Free fermions in disguise: an open chain of nine spins with multi-spin terms

Each site has a spin ½ with Pauli matrices X, Y, Z, and a string is a product of these. Enclose the lowest eigenvalue E₀ of
  (a) H = −X₁ − Z₁X₂ − Z₁Z₂X₃ − Z₂Z₃X₄ − Z₃Z₄X₅ − Z₅X₆ − Z₅Z₆X₇ − Z₅Z₆Z₇X₈ − Z₇Z₈X₉
  (b) H = −X₁ − 2Z₁X₂ − 2Z₁Z₂X₃ − 2Z₂Z₃X₄ − Z₃Z₄X₅ − Z₅X₆ − 2Z₅Z₆X₇ − 2Z₅Z₆Z₇X₈ − Z₇Z₈X₉
  (c) H = −2X₁ − 2Z₁X₂ − Z₁Z₂X₃ − 2Z₂Z₃X₄ − 2Z₃Z₄X₅ − 2Z₅X₆ − Z₅Z₆X₇ − 2Z₅Z₆Z₇X₈ − 2Z₇Z₈X₉

Bounds, including intermediate ones, are rounded outwards (lower ones down, upper ones up). Percentages come from the rounded numbers as printed.

(a) A sum Σ aP of mutually anticommuting strings squares to Σ a², so it is at least −√(Σ a²). Splitting the terms into such groups,
  −Z₁X₂ − Z₁Z₂X₃ − Z₂Z₃X₄ ≥ −√(1 + 1 + 1) = −√3
  −Z₃Z₄X₅ − Z₅X₆ − Z₅Z₆X₇ − Z₅Z₆Z₇X₈ ≥ −√(1 + 1 + 1 + 1) = −2
  −X₁ − Z₇Z₈X₉ ≥ −2 (term by term)
and E₀ ≥ −4 − √3 ≥ −5.7321.

Among earlier terms, the j-th anticommutes with just those from number k on, where k = 1, 1, 2, 3, 5, 5, 5, 7 for j = 2 to 9. As k never falls, the anticommutation graph is a unit interval graph, with no claw and no chordless cycle beyond triangles. By the theorem of Fendley and of Elman, Chapman and Flammia, the levels are then all the sums Σ ±ε, where the 1/ε² are the roots of Q(u), the sum over commuting subsets of terms of Π(−u·coefficient²). Let Qⱼ be Q for the first j terms. A subset either omits the j-th term or omits its neighbours. From Q₀ = 1,
  Q₁ = Q₀ − uQ₀ = 1 − u
  Q₂ = Q₁ − uQ₀ = 1 − 2u
  Q₃ = Q₂ − uQ₀ = 1 − 3u
  Q₄ = Q₃ − uQ₁ = 1 − 4u + u²
  Q₅ = Q₄ − uQ₂ = 1 − 5u + 3u²
  Q₆ = Q₅ − uQ₄ = 1 − 6u + 7u² − u³
  Q₇ = Q₆ − uQ₄ = 1 − 7u + 11u² − 2u³
  Q₈ = Q₇ − uQ₄ = 1 − 8u + 15u² − 3u³
  Q₉ = Q₈ − uQ₆ = 1 − 9u + 21u² − 10u³ + u⁴
So x = ε² is a root of x⁴ − 9x³ + 21x² − 10x + 1:
  0.37 < ε < 0.38, where it goes from about 0.0018 to −0.033
  0.67 < ε < 0.68, where it goes from about −0.031 to 0.022
  1.7 < ε < 1.71, where it goes from about 0.014 to −0.59
  2.34 < ε < 2.35, where it goes from about −2.7 to 0.53

Hence E₀ ≥ −0.38 − 0.68 − 1.71 − 2.35 = −5.12 and E₀ ≤ −5.080, with a gap of at least 0.74 to the next distinct level. Numerically (uncertified) E₀ ≈ −5.0951, so the first bound was 13% too low.

(b) Grouping the terms,
  −2Z₁X₂ − 2Z₁Z₂X₃ − 2Z₂Z₃X₄ ≥ −√(4 + 4 + 4) = −2√3
  −Z₃Z₄X₅ − Z₅X₆ − 2Z₅Z₆X₇ − 2Z₅Z₆Z₇X₈ ≥ −√(1 + 1 + 4 + 4) = −√10
  −X₁ − Z₇Z₈X₉ ≥ −2 (term by term)
and E₀ ≥ −2 − 2√3 − √10 ≥ −8.6264.

From Q₀ = 1,
  Q₁ = Q₀ − uQ₀ = 1 − u
  Q₂ = Q₁ − 4uQ₀ = 1 − 5u
  Q₃ = Q₂ − 4uQ₀ = 1 − 9u
  Q₄ = Q₃ − 4uQ₁ = 1 − 13u + 4u²
  Q₅ = Q₄ − uQ₂ = 1 − 14u + 9u²
  Q₆ = Q₅ − uQ₄ = 1 − 15u + 22u² − 4u³
  Q₇ = Q₆ − 4uQ₄ = 1 − 19u + 74u² − 20u³
  Q₈ = Q₇ − 4uQ₄ = 1 − 23u + 126u² − 36u³
  Q₉ = Q₈ − uQ₆ = 1 − 24u + 141u² − 58u³ + 4u⁴
So x = ε² is a root of x⁴ − 24x³ + 141x² − 58x + 4:
  0.29 < ε < 0.3, where it goes from about 0.11 to −0.095
  0.59 < ε < 0.6, where it goes from about −0.10 to 0.29
  2.98 < ε < 2.99, where it goes from about 20 to −6.0
  3.82 < ε < 3.83, where it goes from about −50 to 40

Hence E₀ ≥ −0.3 − 0.6 − 2.99 − 3.83 = −7.72 and E₀ ≤ −7.680, with a gap of at least 0.58 to the next distinct level. Numerically E₀ ≈ −7.7012, so the first bound was 12% too low.

(c) Grouping the terms,
  −2Z₁X₂ − Z₁Z₂X₃ − 2Z₂Z₃X₄ ≥ −√(4 + 1 + 4) = −3
  −2Z₃Z₄X₅ − 2Z₅X₆ − Z₅Z₆X₇ − 2Z₅Z₆Z₇X₈ ≥ −√(4 + 4 + 1 + 4) = −√13
  −2X₁ − 2Z₇Z₈X₉ ≥ −4 (term by term)
and E₀ ≥ −7 − √13 ≥ −10.6056.

From Q₀ = 1,
  Q₁ = Q₀ − 4uQ₀ = 1 − 4u
  Q₂ = Q₁ − 4uQ₀ = 1 − 8u
  Q₃ = Q₂ − uQ₀ = 1 − 9u
  Q₄ = Q₃ − 4uQ₁ = 1 − 13u + 16u²
  Q₅ = Q₄ − 4uQ₂ = 1 − 17u + 48u²
  Q₆ = Q₅ − 4uQ₄ = 1 − 21u + 100u² − 64u³
  Q₇ = Q₆ − uQ₄ = 1 − 22u + 113u² − 80u³
  Q₈ = Q₇ − 4uQ₄ = 1 − 26u + 165u² − 144u³
  Q₉ = Q₈ − 4uQ₆ = 1 − 30u + 249u² − 544u³ + 256u⁴
So x = ε² is a root of x⁴ − 30x³ + 249x² − 544x + 256:
  0.8 < ε < 0.81, where it goes from about 2.1 to −2.0
  1.54 < ε < 1.55, where it goes from about −2.2 to 3.6
  3.07 < ε < 3.08, where it goes from about 22 to −9.1
  4.18 < ε < 4.19, where it goes from about −56 to 116

Hence E₀ ≥ −0.81 − 1.55 − 3.08 − 4.19 = −9.63 and E₀ ≤ −9.590, with a gap of at least 1.6 to the next distinct level. Numerically E₀ ≈ −9.6093, so the first bound was 10% too low.